Ising model on the pyrochlore lattice, with J₁, J₂, J₃, J₄ and J₅

The infinite pyrochlore lattice has sites (0,0,0), (1,1,0), (1,0,1), (0,1,1), repeated with periods (2,2,0), (2,0,2) and (0,2,2), with metric R² = x² + y² + z². Each site has a spin σ = ±1, and H = Σ J σᵢσⱼ, counting each pair once, with couplings labelled by symmetry class.

class | R² | example | pairs per site
1 | 2 | (0,0,0) to (1,1,0) | 3
2 | 6 | (0,0,0) to (2,−1,1) | 6
3 | 8 | (0,0,0) to (−2,2,0), no site at its midpoint | 3
4 | 10 | (0,0,0) to (−3,1,0) | 6
5 | 14 | (0,0,0) to (3,2,1) | 12

Bound the ground-state energy per site, E₀, for (J₁, J₂, J₃, J₄, J₅) = (4, −1, −1, 1, 1), (5, 1, 1, −1, −1) and (5, 2, 1, 1, −1).

With spatial averages C = ⟨σᵢσⱼ⟩, the energy per site is E = 3J₁C₁ + 6J₂C₂ + 3J₃C₃ + 6J₄C₄ + 12J₅C₅. An inequality that holds in every state of a small cluster can be averaged over all the cluster's symmetry images. That makes it a linear constraint on these moments in any configuration, periodic or not. Below, a, b, c, … are the values on a cluster's sites, in order, and brackets give the classes of their pairs. Each step adds a constraint that the last optimum violates, and minimizes E again. The steps were picked from a wider search, with the final certificate known.

For (4, −1, −1, 1, 1), E = 12C₁ − 6C₂ − 3C₃ + 6C₄ + 12C₅. Term by term, E ≥ −39 at the moments (C₁, C₂, C₃, C₄, C₅) = (−1, 1, 1, −1, −1).
On the equilateral triangle a (3,1,−2), b (0,0,0), c (2,3,1) [all pairs in class 5], ⟨(a+b+c)²⟩ = 3 + 6C₅ ≥ 1, as the sum is odd, so L₁ = 1 + 3C₅ ≥ 0. It was −2 at the last optimum; now linear programming gives E ≥ −31 at (−1, 1, 1, −1, −1/3).
On the equilateral triangle a (0,0,0), b (1,1,0), c (1,0,1) [all pairs in class 1], (a+b+c)² ≥ 1 gives L₂ = 1 + 3C₁ ≥ 0. It was −2; now E ≥ −23 at (−1/3, 1, 1, −1, −1/3).
On (2,1,−1), (3,−1,0), (0,0,0) [ab, ac in class 2; bc in 4], (b+c−a)² ≥ 1 gives L₃ = 1 − 2C₂ + C₄ ≥ 0. It was −2; now E ≥ −17 at (−1/3, 0, 1, −1, −1/3).
On (4,0,0), (2,2,0), (1,0,1) [bc in 2; ab in 3; ac in 4], (a−b+c)² ≥ 1 gives L₄ = 1 − C₂ − C₃ + C₄ ≥ 0. It was −1; now E ≥ −14 at (−1/3, 0, 0, −1, −1/3).
On (0,0,0), (−3,1,0), (0,1,1) [ac in 1; ab, bc in 4], (a+b+c)² ≥ 1 gives L₅ = 1 + C₁ + 2C₄ ≥ 0. It was −4/3; now E ≥ −13 at (−1/3, 1/3, 1/3, −1/3, −1/3).
On a (4,0,0), b (1,1,0), c (1,0,1), d (3,2,1), e (3,1,2) [bc, de in 1; ad, ae, bd, ce in 2; be, cd in 3; ab, ac in 4], ⟨(a+b+c−d−e)²⟩ = 5 + 4C₁ − 8C₂ − 4C₃ + 4C₄ ≥ 1, so L₆ = 1 + C₁ − 2C₂ − C₃ + C₄ ≥ 0. It was −2/3; now E ≥ −11 at (−1/3, 1/3, −1/3, −1/3, −1/3).
The certificate is E + 11 = 4L₁ + (5/2)L₂ + (3/2)L₅ + 3L₆, in which no term is negative. From above, a search of periodic cells suggests σ = −1 only where z ≡ 1 mod 2 (4-site cell). Per cell 8 of 12, 16 of 24, 0 of 12, 16 of 24 and 32 of 48 pairs are antiparallel, and the moments are (−1/3, −1/3, 1, −1/3, −1/3), so E₀ = −11.
Relative to the ordering energy (a uniformly random configuration’s energy minus this one’s), 11, the gap went 255%, 182%, 109%, 55%, 27%, 18%, 0, and dropping one constraint reopens it to 73% (L₁), 45% (L₂), 18% (L₅) or 18% (L₆).

For (5, 1, 1, −1, −1), E = 15C₁ + 6C₂ + 3C₃ − 6C₄ − 12C₅. With L₁ to L₆, E ≥ −32 at (−1/3, −1, −1, 1, 1).
On (0,0,0), (2,3,1), (3,1,2) [bc in 2; ab, ac in 5], (b+c−a)² ≥ 1 gives L₇ = 1 + C₂ − 2C₅ ≥ 0. It was −2; now E ≥ −20 at (−1/3, −1, −1, 1, 0).
On the sites of L₅, (a−b+c)² ≥ 1 gives L₈ = 1 + C₁ − 2C₄ ≥ 0. It was −4/3; now E ≥ −16 at (−1/3, −1, −1, 1/3, 0).
On (0,0,0), (−2,2,0), (−2,0,2) [all pairs in class 3], (a+b+c)² ≥ 1 gives L₉ = 1 + 3C₃ ≥ 0. It was −2; now E ≥ −14 at (−1/3, −1, −1/3, 1/3, 0).
On (2,2,0), (1,0,1), (3,1,2) [all pairs in class 2], (a+b+c)² ≥ 1 gives L₁₀ = 1 + 3C₂ ≥ 0. It was −2, but (−1/3, −1/3, −1/3, 1/3, 1/3) still reaches −14.
On a (1,1,0), b (2,2,0), c (1,0,1), d (3,2,1), e (2,0,2), f (3,1,2), g (0,3,3) [ab, ac, bd, ce, df, ef in 1; ad, ae, bc, bf, cf, de in 2; af, be, cd in 3; ag, bg, cg, dg, eg, fg in 5], ⟨(a+b+c+d+e+f−g)²⟩ = 7 + 12C₁ + 12C₂ + 6C₃ − 12C₅ ≥ 1, so L₁₁ = 1 + 2C₁ + 2C₂ + C₃ − 2C₅ ≥ 0. It was −4/3; now E ≥ −162/13 at (−3/13, 9/13, −3/13, 5/13, 11/13).
On (0,0,0), (3,2,1), (1,2,3) [bc in 3; ab, ac in 5], (b+c−a)² ≥ 1 gives L₁₂ = 1 + C₃ − 2C₅ ≥ 0. It was −12/13; now E ≥ −12 at (−1/3, 1/3, 1/3, 1/3, 2/3).
On a (0,0,0), b (1,1,0), c (1,0,1), d (0,1,1), e (3,2,1), f (2,3,1), g (3,1,2), k (1,3,2), l (2,1,3), m (1,2,3) [ab, ac, ad, bc, bd, cd, ef, eg, fk, gl, km, lm in 1; be, bf, cg, cl, dk, dm, ek, el, fg, fm, gm, kl in 2; bg, bk, ce, cm, df, dl, em, fl, gk in 3; bl, bm, cf, ck, de, dg in 4; ae, af, ag, ak, al, am in 5], ⟨(e+f+g+k+l+m−2a−b−c−d)²⟩ = 13 + 30C₁ − 6C₃ − 12C₄ − 24C₅ ≥ 1, so L₁₃ = 2 + 5C₁ − C₃ − 2C₄ − 4C₅ ≥ 0. It was −10/3; now E ≥ −8 at (−1/3, 0, −1/3, 1/3, 0).
The certificate is E + 8 = (3/2)L₈ + (1/2)L₉ + 3L₁₁ + (3/2)L₁₃. Take σ = −1 only at (0,0,0), (1,5,0), (1,0,1), (3,2,1), (2,3,1), (0,5,1), (0,2,2), (1,3,2), with periods (2,0,2), (2,4,−2), (−2,4,2) (16-site cell). Per cell 32 of 48, 48 of 96, 32 of 48, 32 of 96 and 96 of 192 pairs are antiparallel, which matches the optimum, so E₀ = −8.
Relative to the ordering energy, 8, the gap went 300%, 150%, 100%, 75%, 75%, 56%, 50%, 0, and dropping one constraint reopens it to 25% (L₈), 8.3% (L₉), 25% (L₁₁) or 50% (L₁₃). For general couplings the multipliers are J₁ + J₄ + 4J₅ on L₂, (3J₂ − 6J₄ + 6J₅)/2 on L₈, (2J₃ − 3J₂ − 2J₅)/2 on L₉, 3J₂ on L₁₁ and (−3J₂ − 6J₅)/2 on L₁₃. Varying J₄ alone, the proof holds for −1 ≤ J₄ ≤ −1/2. Above −1/2 the structure is beaten by σ = −1 only where 2x + y ≡ 0, 3 mod 4 (8-site cell), with moments (−1/3, 1/3, −1/3, −1/3, 1/3).

For (5, 2, 1, 1, −1), E = 15C₁ + 12C₂ + 3C₃ + 6C₄ − 12C₅. With L₁ to L₁₃, E ≥ −11 at (−1/6, −1/3, 2/3, −5/12, 1/3).
On (3,0,−1), (0,0,0), (2,3,1) [ab in 4; ac, bc in 5], (a+b−c)² ≥ 1 gives L₁₄ = 1 + C₄ − 2C₅ ≥ 0. It was −1/12; now E ≥ −208/19 at (−11/57, −1/3, 37/57, −23/57, 17/57).
On a (3,1,−2), b (0,3,−1), c (0,0,0), d (1,0,1), e (3,2,1), add these lines, whose means follow the arrows:
  cd → C₁
  −de → −C₃
  ae + bc → 2C₄
  bd − (ab + ac + ad + be + ce) → −4C₅
Over 2⁵ states the least sum is −2, so L₁₅ = 2 + C₁ − C₃ + 2C₄ − 4C₅ ≥ 0. It was −16/19; now E ≥ −32/3 at (−1/3, −1/3, 5/9, −1/3, 1/9).
On a (2,1,−1), b (1,2,−1), c (0,0,0), d (1,1,0), e (2,2,0), f (2,−1,1), g (1,0,1), k (0,1,1), l (−1,2,1), m (3,2,1), o (2,3,1), p (1,−1,2), r (2,0,2), s (−1,1,2), t (3,1,2), u (0,2,2), v (1,3,2), w (2,1,3), β (1,2,3), add:
  6(dg + dk + gk) + 4(de + gr + ku) + 3(em + eo + mo + mt + ov + rt + rw + tw + uv + uβ + vβ + wβ) + ab + ad + ae + bd + be + fg + fp + fr + gp + kl + ks + ls + lu + pr + su → 81C₁
  4(dr + du + eg + ek + gu + kr) + 3(dm + do + et + ev + gt + gw + kv + kβ + mr + mv + mw + ot + ou + oβ + rβ + tβ + uw + vw) + ac + ag + bc + bk + cf + cl + cp + cs + df + dl + gs + kp → 90C₂
  3(dt + dv + er + eu + gm + gβ + ko + kw + mβ + ow + ru + tv) → 36C₃
  3(dw + dβ + ew + eβ + go + gv + km + kt + mu + or + rv + tu) → 36C₄
  −3(cm + co + ct + cv + cw + cβ) → −18C₅
  ak + bg + dp + ds + fk + gl − 2(ce + cr + cu) → 0, in a further class 3′, with R² = 8
Over 2¹⁹ states the least sum is −27, so L₁₆ = 3 + 9C₁ + 10C₂ + 4C₃ + 4C₄ − 2C₅ ≥ 0. It was −8/3; now E ≥ −8 at (−1/3, 1/3, −1/3, −1/3, 1/3).
The certificate is E + 8 = L₁₁ + (1/2)L₁₃ + (3/2)L₁₅ + L₁₆. Take σ = −1 only where 2x + y ≡ 0, 3 mod 4 (8-site cell). Per cell 16 of 24, 16 of 48, 16 of 24, 32 of 48 and 32 of 96 pairs are antiparallel, which matches the optimum, so E₀ = −8.
Relative to the ordering energy, 8, the gap went 38%, 37%, 33%, 0, and dropping one constraint reopens it to 3.8% (L₁₁), 11% (L₁₃), 15% (L₁₅) or 33% (L₁₆). The simpler choice of σ = −1 only where z ≡ 1 mod 2 (4-site cell) has moments (−1/3, −1/3, 1, −1/3, −1/3), so the certificate's nonzero terms are L₁₁ = 4/3, L₁₃ = 4/3 and L₁₅ = 4/3, and it lies 4/3 + (1/2)·(4/3) + (3/2)·(4/3) = 4 above the lower bound.

The searches whose results were kept took 1 s.